Ground-state bootstrap of a double well coupled to three harmonic modes

On the whole of ℝ⁴, with ħ = 1, H = 0.125p_x² + 0.5p_y² + 0.5p_z² + 0.5p_w² + V and
  V = 0.5(x² − 1)² + 0.5(y − x)² + 2(z − y)² + (w − z)².
Bound the ground energy E₀ on both sides.

Bounds, including derived ones, are rounded outwards (lower ones down, upper ones up). Widths and growth factors come from the printed numbers, and keep two significant digits.

Expanded, V = 0.5x⁴ − 0.5x² − xy + 2.5y² − 4yz + 3z² − 2zw + w² + 0.5. The ground state is invariant under (x, y, z, w) → (−x, −y, −z, −w). The partial derivatives of V are
  V_x = 2x³ − x − y
  V_y = −x + 5y − 4z
  V_z = −4y + 6z − 2w
  V_w = −2z + 2w
Stationarity, ⟨[H, O]⟩ = 0, gives
  O = xp_x: ⟨p_x²⟩ = 8⟨x⁴⟩ − 4⟨x²⟩ − 4⟨xy⟩
  O = yp_y: ⟨p_y²⟩ = −⟨xy⟩ + 5⟨y²⟩ − 4⟨yz⟩
  O = zp_z: ⟨p_z²⟩ = −4⟨yz⟩ + 6⟨z²⟩ − 2⟨zw⟩
  O = wp_w: ⟨p_w²⟩ = −2⟨zw⟩ + 2⟨w²⟩
  O = 4xp_y − yp_x: −2⟨x³y⟩ − 4⟨x²⟩ + 21⟨xy⟩ − 16⟨xz⟩ + ⟨y²⟩ = 0
  O = 4xp_z − zp_x: −2⟨x³z⟩ − 16⟨xy⟩ + 25⟨xz⟩ − 8⟨xw⟩ + ⟨yz⟩ = 0
So E₀ = ⟨ε⟩, with ε = 1.5x⁴ − x² − 2xy + 5y² − 8yz + 6z² − 4zw + 2w² + 0.5.

Every state has ⟨O†O⟩ ≥ 0, and the ground state also has ⟨O†[H, O]⟩ ≥ 0, as O cannot lower its energy. For O = ∂_x + W, with a polynomial W, these are ⟨P⟩ ≥ 0 and ⟨N⟩ ≥ 0, where
  P = 4xV_x + W² − W_x, N = ½V_xx − 2WV_x + 0.125W_x² + 0.5W_y² + 0.5W_z² + 0.5W_w², and likewise in the other variables, with their own ⟨p²⟩ from above as the first term of P.

From below:
  O = ∂_x + 1.5x − 0.6y − 0.31z − 0.23w: P₁ = 8x⁴ − 1.75x² − 5.8xy − 0.93xz − 0.69xw + 0.36y² + 0.372yz + 0.276yw + 0.0961z² + 0.1426zw + 0.0529w² − 1.5
  O = ∂_y − 0.6x + 1.9y − z − 0.24w: P₂ = 0.36x² − 3.28xy + 1.2xz + 0.288xw + 8.61y² − 7.8yz − 0.912yw + z² + 0.48zw + 0.0576w² − 1.9
  O = ∂_z − 0.31x − y + 2.1z − 0.68w: P₃ = 0.0961x² + 0.62xy − 1.302xz + 0.4216xw + y² − 8.2yz + 1.36yw + 10.41z² − 4.856zw + 0.4624w² − 2.1
  O = ∂_w − 0.23x − 0.24y − 0.68z + 1.2w: P₄ = 0.0529x² + 0.1104xy + 0.3128xz − 0.552xw + 0.0576y² + 0.3264yz − 0.576yw + 0.4624z² − 3.632zw + 3.44w² − 1.2
  ε − 0.123P₁ − 0.497P₂ − 0.486P₃ − 0.502P₄ = 0.516x⁴ − 1.0369304x² − 0.0131808xy − 0.0062636xz + 0.0139404xw + 0.1616348y² − 0.3478088yz + 0.047508yw + 0.1997949z² − 0.0728198zw + 0.0132597w² + 3.2518
This equals 2.71 + Σ vᵀGv, where the positive pivots of G's Gaussian elimination show that it is a sum of squares:
  v = (x², 1), G = [0.516, −0.5234652; −0.5234652, 0.5418], pivots ≈ 0.52, 0.011
  v = (w, z, y, x), G = [0.0132597, −0.0364099, 0.023754, 0.0069702; −0.0364099, 0.1997949, −0.1739044, −0.0031318; 0.023754, −0.1739044, 0.1616348, −0.0065904; 0.0069702, −0.0031318, −0.0065904, 0.01], pivots ≈ 0.013, 0.10, 7.5×10⁻⁴, 1.7×10⁻⁴
Hence E₀ ≥ 2.71.

Give weight 1 to x and weight 2 to y, z, w and each momentum. Both conditions, for all O up to a total weight, and stationarity, for products of two such O, form a semidefinite program in the moments. Its least and greatest ⟨H⟩ bound E₀, and its duals are checked exactly. The width between the bounds is relative to the zero-point energy, E₀ − min V ≈ 3.10.

constraints | free moments | lower | upper | width | seconds
⟨V⟩ with position moments only | 11 | 0 | none | — | 0.01
weight 2, without ⟨O†[H, O]⟩ ≥ 0 | 8 | 2.79 | none | — | 0.02
weight 2 (10 operators) | 8 | 2.79 | 3.179 | 0.13 | 0.04
weight 3 (18 operators) | 24 | 3.064 | 3.179 | 0.037 | 0.07
weight 4 (54 operators) | 62 | 3.097877 | 3.09851 | 2.0×10⁻⁴ | 2
weight 5 (90 operators) | 172 | 3.09794767 | 3.09794883 | 3.7×10⁻⁷ | 12

Trial states give E₀ ≤ 3.55 (Hartree product) and E₀ ≤ 3.09794838 (26 oscillator states a variable). The bootstrap's upper bound passes the first at weight 2.

With constraints left out at weight 4, each bound's distance from the opposite end of the best interval, [3.09794767, 3.09794838], grows by the factor in brackets:

restriction | lower | upper
momenta appear in no product | 3.038 (×840) | 3.179 (×140)
⟨O†O⟩ only without momenta | 2.37 (×10000) | 3.135 (×66)
⟨O†O⟩ only to weight 3 | 3.09703 (×13) | 3.129 (×55)
no O of weight 4 acts on y | 3.0969 (×15) | 3.122 (×43)
no O of weight 4 acts on w | 3.09710 (×12) | 3.119 (×37)

The same constraints bound other means. The further columns are uncertified.

mean of | certified at weight 4 | a loose optimum at weight 2, without ⟨O†[H, O]⟩ ≥ 0 | Hartree product state
x² | [0.6048, 0.6066] | 1.020 | 0.72
y² | [0.8314, 0.8340] | 1.21 | 0.78
z² | [0.8539, 0.8566] | 1.23 | 0.76
w² | [0.9897, 0.9925] | 1.36 | 0.91
xy | [0.4842, 0.4864] | 0.88 | 0.56
zw | [0.6852, 0.6880] | 1.06 | 0.56
yw | [0.6173, 0.6200] | 0.99 | 0.56
x⁴ | [0.6968, 0.6996] | 1.040 | 0.85
p_x² | [1.2187, 1.2250] | 0.73 | 1.70

The loose optimum has ⟨x⁴⟩/⟨x²⟩² = 1.00, as if |x| took a single value, while the true ratio is in [1.893, 1.913]. The covariance of x and y is in [0.4842, 0.4864], so they are correlated. The variance of z is at least 0.853, so the dipole sum rule makes its polarizability at least 4 × 0.853² ≥ 2.910.